Lehmann's and Ritz's bounds from two functions for a three-term power-law potential in three dimensions

(a) A particle in three dimensions has H = −∇² + V with V = r²/5 − 6/r + 6/r² (ħ²/2m = 1). E₀ < E₁ < … are its levels among radial states. Enclose E₀ and E₁ with 2 × 2 matrices.
(b) As in (a), with V = r²/5 − 10/r + 6/r².

Bounds, including those on roots, are rounded outwards (lower ones down, upper ones up). Percentage gaps come from the rounded numbers as printed.

(a) Here ∇²ψ = ψ″ + 2ψ′/r, with weight r².

The isotonic potential V₀ = 49r²/256 + 65/(64r²) has levels eₙ = (7/16)(4n + 17/4). Since
  r²(V − V₀ + 11/6) = 11r⁴/1280 + 11r²/6 − 6r + 319/64 = (576/319)(r − 319/192)² + 11r⁴/1280 + 53r²/1914 ≥ 0
min–max gives E₂ ≥ 343/64 − 11/6 = 677/192 > 7/2.

Put K = H − 7/2, and take χ₁ = φ = r³ e^(−2r) and χ₂ = rφ. Then Kχ₁ = (r²/5 − 15/2 + 10/r − 6/r²)φ and Kχ₂ = (r³/5 − 15r/2 + 14 − 14/r)φ. Averaging over the normalized φ², ⟨rⁿ⁺¹⟩/⟨rⁿ⟩ = (n + 9)/4, so ⟨1/r⁴⟩ = 16/105, ⟨1/r³⟩ = 4/21, ⟨1/r²⟩ = 2/7, ⟨1/r⟩ = 1/2, ⟨r⟩ = 9/4, ⟨r²⟩ = 45/8, ⟨r³⟩ = 495/32, ⟨r⁴⟩ = 1485/32, ⟨r⁵⟩ = 19305/128 and ⟨r⁶⟩ = 135135/256. Then
  A₁₁ = (χ₁, Kχ₁) = ⟨r²/5 − 15/2 + 10/r − 6/r²⟩ = 9/8 − 15/2 + 5 − 12/7 = −173/56
  A₁₂ = (χ₁, Kχ₂) = ⟨r³/5 − 15r/2 + 14 − 14/r⟩ = 99/32 − 135/8 + 14 − 7 = −217/32
  A₂₂ = (χ₂, Kχ₂) = ⟨r⁴/5 − 15r²/2 + 14r − 14⟩ = 297/32 − 675/16 + 63/2 − 14 = −493/32
  B₁₁ = (Kχ₁, Kχ₁) = ⟨r⁴/25 − 3r² + 4r + 1077/20 − 150/r + 190/r² − 120/r³ + 36/r⁴⟩ = 297/160 − 135/8 + 9 + 1077/20 − 75 + 380/7 − 160/7 + 192/35 = 2183/224
  B₁₂ = (Kχ₁, Kχ₂) = ⟨r⁵/25 − 3r³ + 24r²/5 + 209r/4 − 180 + 290/r − 224/r² + 84/r³⟩ = 3861/640 − 1485/32 + 27 + 1881/16 − 180 + 145 − 64 + 16 = 13561/640
  B₂₂ = (Kχ₂, Kχ₂) = ⟨r⁶/25 − 3r⁴ + 28r³/5 + 1013r²/20 − 210r + 406 − 392/r + 196/r²⟩ = 27027/1280 − 4455/32 + 693/8 + 9117/32 − 945/2 + 406 − 196 + 56 = 60067/1280
and the overlaps are S = [[1, 9/4], [9/4, 45/8]]. A is negative definite, with determinant 11533/7168.

Write E = 7/2 − s. Ritz's det(A + sS) = 0 is 4032s² − 16256s + 11533 = 0, with roots of at least 3.112 and 0.918. Lehmann's det(B + sA) = 0 is 4613200s² − 22184880s + 23957563 = 0, with roots of at most 3.172 and 1.638. The latter is Ritz's method for 1/K on the vectors Kχ, and gives lower bounds on E₀ and E₁, since K has no third negative level.

So 0.328 ≤ E₀ ≤ 0.388 and 1.862 ≤ E₁ ≤ 2.582, gaps of 2.9% and 34% of the numerical spacing. The uncertified numerical values are 0.3746 and 2.4720.

(b) The Kratzer potential V₀ = 6/r² − 18/r has levels eₙ = −81/(n + 3)². Since
  r(V − V₀ − 35/8) = r³/5 − 35r/8 + 8 = (1/5)r(r − 5/2)² + (r − 45/16)² + 23/256 ≥ 0
min–max gives E₂ ≥ −81/25 + 35/8 = 227/200 > 9/8.

Put K = H − 9/8, and take χ₁ = φ = r^(5/2) e^(−2r) and χ₂ = rφ. Then Kχ₁ = (r²/5 − 41/8 + 4/r − 11/(4r²))φ and Kχ₂ = (r³/5 − 41r/8 + 8 − 39/(4r))φ. Averaging over the normalized φ², ⟨rⁿ⁺¹⟩/⟨rⁿ⟩ = (n + 8)/4, so ⟨1/r⁴⟩ = 32/105, ⟨1/r³⟩ = 32/105, ⟨1/r²⟩ = 8/21, ⟨1/r⟩ = 4/7, ⟨r⟩ = 2, ⟨r²⟩ = 9/2, ⟨r³⟩ = 45/4, ⟨r⁴⟩ = 495/16, ⟨r⁵⟩ = 1485/16 and ⟨r⁶⟩ = 19305/64. Then
  A₁₁ = (χ₁, Kχ₁) = ⟨r²/5 − 41/8 + 4/r − 11/(4r²)⟩ = 9/10 − 41/8 + 16/7 − 22/21 = −2509/840
  A₁₂ = (χ₁, Kχ₂) = ⟨r³/5 − 41r/8 + 8 − 39/(4r)⟩ = 9/4 − 41/4 + 8 − 39/7 = −39/7
  A₂₂ = (χ₂, Kχ₂) = ⟨r⁴/5 − 41r²/8 + 8r − 39/4⟩ = 99/16 − 369/16 + 16 − 39/4 = −85/8
  B₁₁ = (Kχ₁, Kχ₁) = ⟨r⁴/25 − 41r²/20 + 8r/5 + 8053/320 − 41/r + 707/(16r²) − 22/r³ + 121/(16r⁴)⟩ = 99/80 − 369/40 + 16/5 + 8053/320 − 164/7 + 101/6 − 704/105 + 242/105 = 63053/6720
  B₁₂ = (Kχ₁, Kχ₂) = ⟨r⁵/25 − 41r³/20 + 12r²/5 + 1521r/64 − 123/2 + 1537/(16r) − 61/r² + 429/(16r³)⟩ = 297/80 − 369/16 + 54/5 + 1521/32 − 123/2 + 1537/28 − 488/21 + 286/35 = 58153/3360
  B₂₂ = (Kχ₂, Kχ₂) = ⟨r⁶/25 − 41r⁴/20 + 16r³/5 + 7157r²/320 − 82r + 2623/16 − 156/r + 1521/(16r²)⟩ = 3861/320 − 4059/64 + 36 + 64413/640 − 164 + 2623/16 − 624/7 + 507/14 = 28939/896
and the overlaps are S = [[1, 2], [2, 9/2]]. A is negative definite, with determinant 6539/9408.

Write E = 9/8 − s. Ritz's det(A + sS) = 0 is 23520s² − 83748s + 32695 = 0, with roots of at least 3.114 and 0.446. Lehmann's det(B + sA) = 0 is 62774400s² − 298935960s + 316190233 = 0, with roots of at most 3.177 and 1.586.

So −2.052 ≤ E₀ ≤ −1.989 and −0.461 ≤ E₁ ≤ 0.679, gaps of 2.4% and 44% of the numerical spacing. The uncertified numerical values are −1.9947 and 0.5776.